3 fermions (2 up, 1 down) with linear and harmonic forces in 3D

In the 3D continuum (ħ = 1), 3 fermions (2 up, 1 down) have H = Σ pᵢ²/2 + Σ (rᵢⱼ + rᵢⱼ²/10), with 3 pairs. Bound the lowest energy E at zero total momentum.

Final and intermediate bounds are rounded outwards (lower ones down, upper ones up), with their coefficients rounded in the safe direction. Gaps come from the printed numbers.

1. Hall and Post's identity. At zero total momentum Σ pᵢ² = Σ (pᵢ − pⱼ)²/3, so H is 2/3 of a sum over pairs of h = −∇² + 3r/2 + 0.15r². Total spin at least 1/2 makes at least 3·3·1/8 + 3/8 = 3/2 of the 3 pairs triplets on average, and those are odd in r. Odd levels lie higher, so that least number is the worst case.

2. A Coulomb envelope. Positive powers of r are convex in 1/r, so they lie above their tangents, and −∇² − g/r ≥ −g²/(2ℓ + 2)² at angular momentum ℓ.
Touching at r = 1.03, h ≥ −∇² + 3.567405 − 1.9191681/r ≥ 3.567405 − 1.9191681²/4 ≥ 2.6466 for even pairs.
Touching at r = 1.6, h ≥ −∇² + 5.952 − 5.0688/r ≥ 5.952 − 5.0688²/16 ≥ 4.3462 for odd pairs.
So E ≥ 2.6466 + 4.3462 ≥ 6.992.

3. Local energies. If φu > 0 and Q = r(h − ε)(φu)/φ ≥ 0, then h ≥ ε at that angular momentum, by Barta's inequality. The polynomial u is the series solution of Q = 0, cut off and rounded down.
Even pairs are lowest at ℓ = 0.
ε = 3.18, φ = exp(−1.1r − 0.15r²): Q = −ru″ − (2 − 2.2r − 0.6r²)u′ + (2.2 − 3.49r + 0.84r² + 0.06r³)u.
Then u = 1 + 1.1r gives Q ≥ 1.35r − 2.34r² + 0.984r³ + 0.066r⁴ ≥ r(r − 1.08)²(1.126 + 0.066r), term by term.
ε = 3.29, φ = exp(−1.5r − 0.15r²): Q = −ru″ − (2 − 3r − 0.6r²)u′ + (3 − 4.64r + 0.6r² + 0.06r³)u.
Then u = 1 + 1.5r + 0.72r² gives Q ≥ 0.04r + 1.02r² − 1.52r³ + 0.522r⁴ + 0.0432r⁵ ≥ r²(r − 1.26)²(0.6308 + 0.0432r), term by term.
ε = 3.343, φ = exp(−1.8r − 0.15r²): Q = −ru″ − (2 − 3.6r − 0.6r²)u′ + (3.6 − 5.683r + 0.42r² + 0.06r³)u.
Then u = 1 + 1.8r + 1.212r² + 0.3633r³ gives Q ≥ 0.005r + 0.0006r² + 0.61412r³ − 0.79366r⁴ + 0.22530r⁵ + 0.021798r⁶ ≥ r³(r − 1.455)²(0.28873 + 0.021798r), term by term.
Odd pairs are lowest at ℓ = 1.
ε = 4.79, φ = r·exp(−1.1r − 0.15r²): Q = −ru″ − (4 − 2.2r − 0.6r²)u′ + (4.4 − 4.5r + 0.84r² + 0.06r³)u.
Then u = 1 + 1.1r gives Q ≥ 2.76r − 3.45r² + 0.984r³ + 0.066r⁴ ≥ r(r − 1.521)²(1.1847 + 0.066r), term by term.
ε = 4.89, φ = r·exp(−1.5r − 0.15r²): Q = −ru″ − (4 − 3r − 0.6r²)u′ + (6 − 5.64r + 0.6r² + 0.06r³)u.
Then u = 1 + 1.5r + 0.786r² gives Q ≥ 2.472r² − 2.530r³ + 0.5616r⁴ + 0.04716r⁵ ≥ r²(r − 1.831)²(0.73429 + 0.04716r), term by term.
ε = 4.950, φ = r·exp(−2r − 0.15r²): Q = −ru″ − (4 − 4r − 0.6r²)u′ + (8 − 7.45r + 0.3r² + 0.06r³)u.
Then u = 1 + 2r + 1.655r² + 0.7266r³ + 0.1731r⁴ gives Q ≥ 0.0012r² + 0.00145r³ + 0.66561r⁴ − 0.55688r⁵ + 0.095526r⁶ + 0.010386r⁷ ≥ r⁴(r − 2.16)²(0.1403 + 0.010386r), term by term.
The first polynomials give E ≥ 3.18 + 4.79 = 7.97, and the last E ≥ 3.343 + 4.950 = 8.293.

4. A trial state. Fill the unit oscillator's orbitals, labelled by Cartesian quanta: (0,0,0) (1,0,0) for spin up; (0,0,0) for spin down. The pair distribution follows from the form factors ⟨a|e^(ik·r)|b⟩, quoted without e^(−x/2), where x = k²/2. Each mode contributes the Laguerre polynomial Lₙ(y) on the diagonal, and the squared modulus (m!/n!)y^(n−m)[Lₘ^(n−m)(y)]² between m < n quanta, with y half the square of that component of k. The squared form factors between different orbitals average to x/3 for (0,0,0)(1,0,0).
Averaged over directions, the square of the diagonal form factors' sum is 9 − 2x + x²/5.
Exchange removes the sum of all squared moduli, 2 + x²/5 (spin up) and 1 (spin down).
Halving the rest, Σ⟨e^(ik·rᵢⱼ)⟩ = (3 − x)e^(−x). By Fourier transformation, xʲe^(−x) adds to ⟨rˢ⟩ the Gaussian's value times (−s/2)(1 − s/2)…(j − 1 − s/2).
In Σ⟨rᵢⱼ⟩ the powers of x count as 1, −1/2 times 2√(2/π), which gives (3 + 1/2)·2√(2/π) ≤ 5.5852.
In Σ⟨rᵢⱼ²⟩ the powers of x count as 1, −1 times 3, which gives (3 + 1)·3 = 12.
No particle can lose a quantum, so the centre of mass is in its ground state, and the relative motion has the oscillator energy 1 + 3 = 4, half of it kinetic.

5. The upper bound. Stretching that state by t gives ⟨H⟩ ≤ 2/t² + 5.5852t + 1.2t². At t = 0.81, E ≤ 8.360.

Result: 8.293 ≤ E ≤ 8.360. Relative to the trial state's kinetic energy, 2/0.81² ≈ 3.05, the gaps are 44.9% (Coulomb envelope), 12.8% (first polynomial) and 2.2% (last polynomial). The pair's numerical solution, which guided each ε, would give 8.342 (uncertified).

Second case. 3 fermions (2 up, 1 down) have H = Σ pᵢ²/2 + Σ (rᵢⱼ + rᵢⱼ²), with 3 pairs.

1. Hall and Post's identity. At zero total momentum Σ pᵢ² = Σ (pᵢ − pⱼ)²/3, so H is 2/3 of a sum over pairs of h = −∇² + 3r/2 + 3r²/2. Total spin at least 1/2 makes at least 3·3·1/8 + 3/8 = 3/2 of the 3 pairs triplets on average, and those are odd in r.

2. A Coulomb envelope.
Touching at r = 0.8, h ≥ −∇² + 5.28 − 2.496/r ≥ 5.28 − 2.496²/4 ≥ 3.7224 for even pairs.
Touching at r = 1.17, h ≥ −∇² + 9.67005 − 6.858189/r ≥ 9.67005 − 6.858189²/16 ≥ 6.7303 for odd pairs.
So E ≥ 3.7224 + 6.7303 ≥ 10.452.

3. Local energies.
Even pairs are lowest at ℓ = 0.
ε = 4.98, φ = exp(−r − 0.48r²): Q = −ru″ − (2 − 2r − 1.92r²)u′ + (2 − 3.1r − 0.42r² + 0.5784r³)u.
Then u = 1 + r gives Q ≥ 0.9r − 1.6r² + 0.158r³ + 0.578r⁴ ≥ r(r − 0.874)²(1.168 + 0.578r), term by term.
ε = 5.07, φ = exp(−1.4r − 0.48r²): Q = −ru″ − (2 − 2.8r − 1.92r²)u′ + (2.8 − 4.15r − 1.188r² + 0.5784r³)u.
Then u = 1 + 1.4r + 0.615r² gives Q ≥ 0.856r² − 1.276r³ + 0.07914r⁴ + 0.3557r⁵ ≥ r²(r − 1.022)²(0.80619 + 0.3557r), term by term.
ε = 5.104, φ = exp(−1.7r − 0.48r²): Q = −ru″ − (2 − 3.4r − 1.92r²)u′ + (3.4 − 5.114r − 1.764r² + 0.5784r³)u.
Then u = 1 + 1.7r + 1.074r² + 0.3134r³ gives Q ≥ 0.002r + 0.0002r² + 0.47356r³ − 0.70880r⁴ + 0.068364r⁵ + 0.18127r⁶ ≥ r³(r − 1.03)²(0.4417 + 0.18127r), term by term.
Odd pairs are lowest at ℓ = 1.
ε = 7.89, φ = r·exp(−r − 0.48r²): Q = −ru″ − (4 − 2r − 1.92r²)u′ + (4 − 4.09r − 0.42r² + 0.5784r³)u.
Then u = 1 + r gives Q ≥ 1.91r − 2.59r² + 0.158r³ + 0.578r⁴ ≥ r(r − 1.135)²(1.4700 + 0.578r), term by term.
ε = 8.00, φ = r·exp(−1.4r − 0.48r²): Q = −ru″ − (4 − 2.8r − 1.92r²)u′ + (5.6 − 5.16r − 1.188r² + 0.5784r³)u.
Then u = 1 + 1.4r + 0.66r² gives Q ≥ 1.668r² − 1.956r³ + 0.02568r⁴ + 0.3817r⁵ ≥ r²(r − 1.285)²(1.0066 + 0.3817r), term by term.
ε = 8.03, φ = r·exp(−1.7r − 0.48r²): Q = −ru″ − (4 − 3.4r − 1.92r²)u′ + (6.8 − 6.12r − 1.764r² + 0.5784r³)u.
Then u = 1 + 1.7r + 1.12r² + 0.351r³ gives Q ≥ 0.02r + 0.01r² + 0.993r³ − 1.119r⁴ + 0.02864r⁵ + 0.2030r⁶ ≥ r³(r − 1.31)²(0.5605 + 0.2030r), term by term.
The first polynomials give E ≥ 4.98 + 7.89 = 12.87, and the last E ≥ 5.104 + 8.03 = 13.134.

4. A trial state. As in the last case.

5. The upper bound. Stretching that state by t gives ⟨H⟩ ≤ 2/t² + 5.5852t + 12t². At t = 0.59, E ≤ 13.218.

Result: 13.134 ≤ E ≤ 13.218. Relative to the trial state's kinetic energy, 2/0.59² ≈ 5.75, the gaps are 48.1% (Coulomb envelope), 6.1% (first polynomial) and 1.5% (last polynomial). The pair's numerical solution would give 13.213 (uncertified).